Ground-state bootstrap of two coupled Kerr oscillators with one-photon driving

Bosonic modes a and b have, with no cut-off on the number of quanta,
  H = a†²a² + 2a†a + 0.5b†²b² − 2b†b − 3(b† + b) + (a†b + b†a).
Bound its lowest eigenvalue E₀ on both sides.

Bounds, including derived ones, are rounded outwards (lower ones down, upper ones up). Widths and growth factors come from the printed numbers, and keep two significant digits.

Means are taken in a ground state, averaged over complex conjugation, so they are real. The equations of motion are
  [a, H] = 2a†a² + 2a + b
  [b, H] = b†b² + a − 2b − 3
Stationarity, ⟨[O, H]⟩ = 0, gives
  O = a: 2⟨a†a²⟩ + 2⟨a⟩ + ⟨b⟩ = 0
  O = b: ⟨b†b²⟩ + ⟨a⟩ − 2⟨b⟩ − 3 = 0
  O = a²: 4⟨a†a³⟩ + 6⟨a²⟩ + 2⟨ab⟩ = 0
  O = a†b: −2⟨a†b†a²⟩ + ⟨b†²ab⟩ + ⟨a†a⟩ − 4⟨b†a⟩ − ⟨b†b⟩ − 3⟨a⟩ = 0
  O = ab: 2⟨a†a²b⟩ + ⟨b†ab²⟩ + ⟨a²⟩ + ⟨b²⟩ − 3⟨a⟩ = 0
No operator lowers the ground energy, so ⟨O†[H, O]⟩ ≥ 0:
  O = a: −2⟨a†²a²⟩ − 2⟨a†a⟩ − ⟨b†a⟩ ≥ 0
  O = a†: 2⟨a†²a²⟩ + 6⟨a†a⟩ + ⟨b†a⟩ + 2 ≥ 0
  O = b: −⟨b†²b²⟩ − ⟨b†a⟩ + 2⟨b†b⟩ + 3⟨b⟩ ≥ 0
  O = b†: ⟨b†²b²⟩ + ⟨b†a⟩ − 3⟨b⟩ − 2 ≥ 0
  O = a†a: −⟨b†a⟩ ≥ 0
  O = a†b: 2⟨a†²b†a²b⟩ − ⟨a†b†²ab²⟩ − ⟨a†b†a²⟩ + 8⟨a†b†ab⟩ + ⟨b†²ab⟩ − ⟨b†²b²⟩ + 3⟨a†ab⟩ − ⟨b†a⟩ + 4⟨b†b⟩ + 3⟨b⟩ ≥ 0

For a short certificate, H equals −14.63 + v†Gv, where the positive pivots of G's Gaussian elimination show that it is a sum of squares:
  v = (a², b†b, b, a, b†, a†, 1), G = [1, 0, 0, 0, 0, 0, −0.308; 0, 0.5, 0.3978, 0.1314, −0.3978, −0.1314, −2.098; 0, 0.3978, 1.2549, 0.9012, 0, −0.027, −3.493; 0, 0.1314, 0.9012, 1.8921, 0.027, 0.308, −0.724; 0, −0.3978, 0, 0.027, 0.4411, 0.0988, 0.8908; 0, −0.1314, −0.027, 0.308, 0.0988, 0.1079, 0.724; −0.308, −2.098, −3.493, −0.724, 0.8908, 0.724, 14.081], pivots ≈ 1.0, 0.50, 0.94, 1.2, 0.0019, 0.0021, 0.029
So E₀ ≥ −14.63.

By themselves, squares O†O with O above degree 2 add nothing, since their leading terms can't cancel. They count in the rows that impose both ⟨O†O⟩ ≥ 0 and ⟨O†[H, O]⟩ ≥ 0. The table has the least and greatest ⟨H⟩ that the constraints allow, for all O up to a degree, from exactly checked semidefinite duals. The width between them is relative to 0.890, the best upper bound's gain over the best coherent state, whose energy is about −13.592.

constraints | free moments | lower | upper | width | seconds
squares only | 37 | −14.48284 | none | — | 0.06
both, degree 2 | 51 | −14.48283 | −14.144 | 0.38 | 0.1
both, degree 3 | 120 | −14.48187303 | −14.4818656 | 8.3×10⁻⁶ | 2
both, degree 4 | 228 | −14.481872895 | −14.481872894 | 1.1×10⁻⁹ | 26

A trial state with 30 oscillator states a mode gives E₀ ≤ −14.481872894. With constraints left out at degree 3, each bound's distance from the opposite end of the best interval, [−14.481872895, −14.481872894], grows by the factor in brackets:

restriction | lower | upper
O above degree 2 only annihilates | −14.48222 (×2600) | −14.469 (×1800)
O above degree 2 has at most one creation operator | −14.481946 (×540) | −14.4778 (×560)
no O above degree 2 mixes modes | −14.481895 (×160) | −14.48126 (×84)
⟨O†[H, O]⟩ ≥ 0 only to degree 2, stationarity kept | −14.4818782 (×39) | −14.48091 (×130)
⟨O†O⟩ only to degree 2 | −14.48217 (×2200) | −14.4787 (×430)

With ⟨H⟩ at most the trial state's energy, the constraints bound other means, beside uncertified values.

mean of | certified at degree 3 | an optimum with squares only
a†a | [0.53046, 0.53047] | 0.53
b†b | [4.16362, 4.16363] | 4.16
a†²a² | [0.15822, 0.15823] | 0.16
a† + a | [−1.41503, −1.41502] | −1.41
a†² + a² | [0.72484, 0.72485] | 0.72
a†b + b†a | [−2.91066, −2.91064] | −2.91
a†b† + ab | [−2.62914, −2.62913] | −2.63
a†b†ab | [2.07157, 2.07159] | 2.07

The best coherent state, rounded to a = −0.7 and b = 2, gives E₀ ≤ −13.579. The ratio ⟨a†²a²⟩/⟨a†a⟩² is in [0.5622, 0.5624], so the number distribution is narrower than Poisson's. The variance of a + a† is in [0.7834, 0.7836], below the vacuum's 1. The covariance of a†a and b†b is negative, in [−0.13712, −0.13704].